Closed-form bounds for p-terphenyl in the Hubbard model

The molecule is C₁₈H₁₄, with the SMILES c1ccc(-c2ccc(-c3ccccc3)cc2)cc1. Its 18 carbons, numbered in that order, have one π orbital each, and the 20 bonds are 1–2–…–14, 15–16, 17–18, 1–18, 4–17, 5–16, 8–15 and 9–14. The Hamiltonian is H = −t Σ hᵢⱼ + U Σ nᵢ↑nᵢ↓, where hᵢⱼ = Σσ (c†ᵢσ cⱼσ + h.c.) hops along a bond. Here t = 1 and U = 2.4, so energies are in units of t.

We bracket E₀, the lowest energy of this finite lattice model with 18 π electrons, from the bond graph and its spectrum. Working figures are rounded, while bounds come from interval arithmetic.

Bounds are rounded outwards (lower ones down, upper ones up), and working figures to the nearest. Gaps and percentages come from the printed bounds, and a percentage after “at least” is rounded down.

The graph is bipartite, with the nine atoms 1, 3, 5, 7, 9, 11, 13, 15 and 17 on one sublattice and nine on the other, so by Lieb's theorem the ground state has spin 0. Its adjacency matrix A has no zero eigenvalues, and the eigenvalues are ±x, where y = x² solves y⁹ − 20y⁸ + 164y⁷ − 720y⁶ + 1862y⁵ − 2948y⁴ + 2868y³ − 1656y² + 513y − 64 = 0. So x = 2.34794, 2.15365, 1.84514, 1.44679, 1 (four times) and 0.59264. Dropping the repulsion gives E₀ ≥ −2Σx ≥ −24.773.

At half filling the repulsion equals 1.2Σ(nᵢ − 1)². Shared equally among each atom's bonds, it leaves 20 dimers, whose lowest states are singlets at w/2 − √(w²/4 + 4), with w the mean of 2.4/degree over the two ends.

degrees | bonds | w | energy ≥
2 and 2 | 10 | 6/5 | −1.4881
2 and 3 | 8 | 1 | −1.5616
3 and 3 | 2 | 4/5 | −1.6397

These add up to −30.6532, worse than dropping the repulsion. Give each atom all of its repulsion and half of each hop. Its d neighbours act as one orbital with hopping √d/2, so that star's lowest energy is 0.6 − √(0.36 + d). With 14 of degree 2 and four of degree 3, E₀ ≥ −14×0.9363 − 4×1.2331 = −18.0406.

Langer and Mattis's bound splits H − 10.8 by spin, into two copies of Tσ + 0.6Σsᵢ(nᵢσ − ½), where Tσ is one spin's hopping and sᵢ = 2nᵢ,−σ − 1 = ±1 is conserved. With s the diagonal matrix of those signs, each is at least −½tr√(A² + 0.36 − 0.6(As + sA)). Changing sign on one sublattice reverses only the last term, so by concavity it can be dropped:
E₀ ≥ 10.8 − tr√(A² + 0.36) ≈ 10.8 − 2(2.4234 + 2.2357 + 1.9402 + 1.5663 + 4×1.1662 + 0.8433) = −16.5474, and the certified bound is E₀ ≥ −16.548.

For upper bounds, let the two spins fill the negative levels of −A with opposite staggered potentials ±Δ. At Δ = 0.3, with ω = √(x² + Δ²), each eigenvalue ±x contributes −x²/ω to the hopping energy and Δ/ω to the total staggered moment.

x | eigenvalues | ω | x²/ω | Δ/ω
2.34794 | 2 | 2.36703 | 2.32900 | 0.12674
2.15365 | 2 | 2.17444 | 2.13306 | 0.13797
1.84514 | 2 | 1.86937 | 1.82122 | 0.16048
1.44679 | 2 | 1.47757 | 1.41665 | 0.20304
1.00000 | 8 | 1.04403 | 0.95783 | 0.28735
0.59264 | 2 | 0.66425 | 0.52875 | 0.45164

The hopping energy is −24.12000, and the moment per atom is m = 0.247697. Each atom's double occupancy is (1 − mᵢ²)/4, and uneven moments only lower the total, so this spin-density wave's repulsion is at most 10.8(1 − m²) ≈ 10.13738, and E₀ ≤ −13.982. A self-consistent unrestricted determinant reaches −13.985, with |n↑ − n↓| = 0.26 (6, 7, 15, 16), 0.24 (1, 3, 10, 12, 14, 17), 0.22 (2, 5, 8, 11, 13, 18) and 0.20 (4, 9) on the atoms in brackets.

The free determinant Φ can also be mixed with Σ(nᵢ↑ − ½)(nᵢ↓ − ½)Φ. Φ's bond orders pᵢⱼ = (sign A)ᵢⱼ are 0.660 (1–2), 0.677 (2–3), 0.617 (3–4), 0.375 (4–5), 0.611 (5–6) and 0.689 (6–7) up to symmetry. Before rounding, they have Σp⁴ = 3.316 over all pairs and Σp³ = 5.001 over bonds. By Wick's theorem the new state has norm² v = (18 + 2×3.316)/16 = 1.540, and lies (24.772 + 2×5.001)/(4v) = 5.645 above Φ. This two-state mixture has about −13.972 + 2.8225 − √(2.8225² + 5.76v), and gives E₀ ≤ −15.252.

With the two-state mixture, −16.548 ≤ E₀ ≤ −15.252, a gap of 8.5% of that state's binding energy from separate atoms. A matrix-product state of bond dimension 200 reaches −15.672, so at least 32% of that gap is on the upper side. Redoing the closed-form constructions at other U, with Δ retuned (to 0, the free determinant, for U ≤ 2), gives:

U | E₀ ≥ | ≤ spin-density wave | ≤ two-state mixture | gap to the best of these
0.5 | −22.644 | −22.522 | −22.589 | 0.24%
1 | −20.752 | −20.272 | −20.532 | 1.1%
2 | −17.603 | −15.772 | −16.707 | 5.4%
4 | −13.207 | −9.268 | −9.658 | 37%
8 | −8.487 | −4.896 | 3.732 | 73%
16 | −4.752 | −2.486 | 30.000 | 91%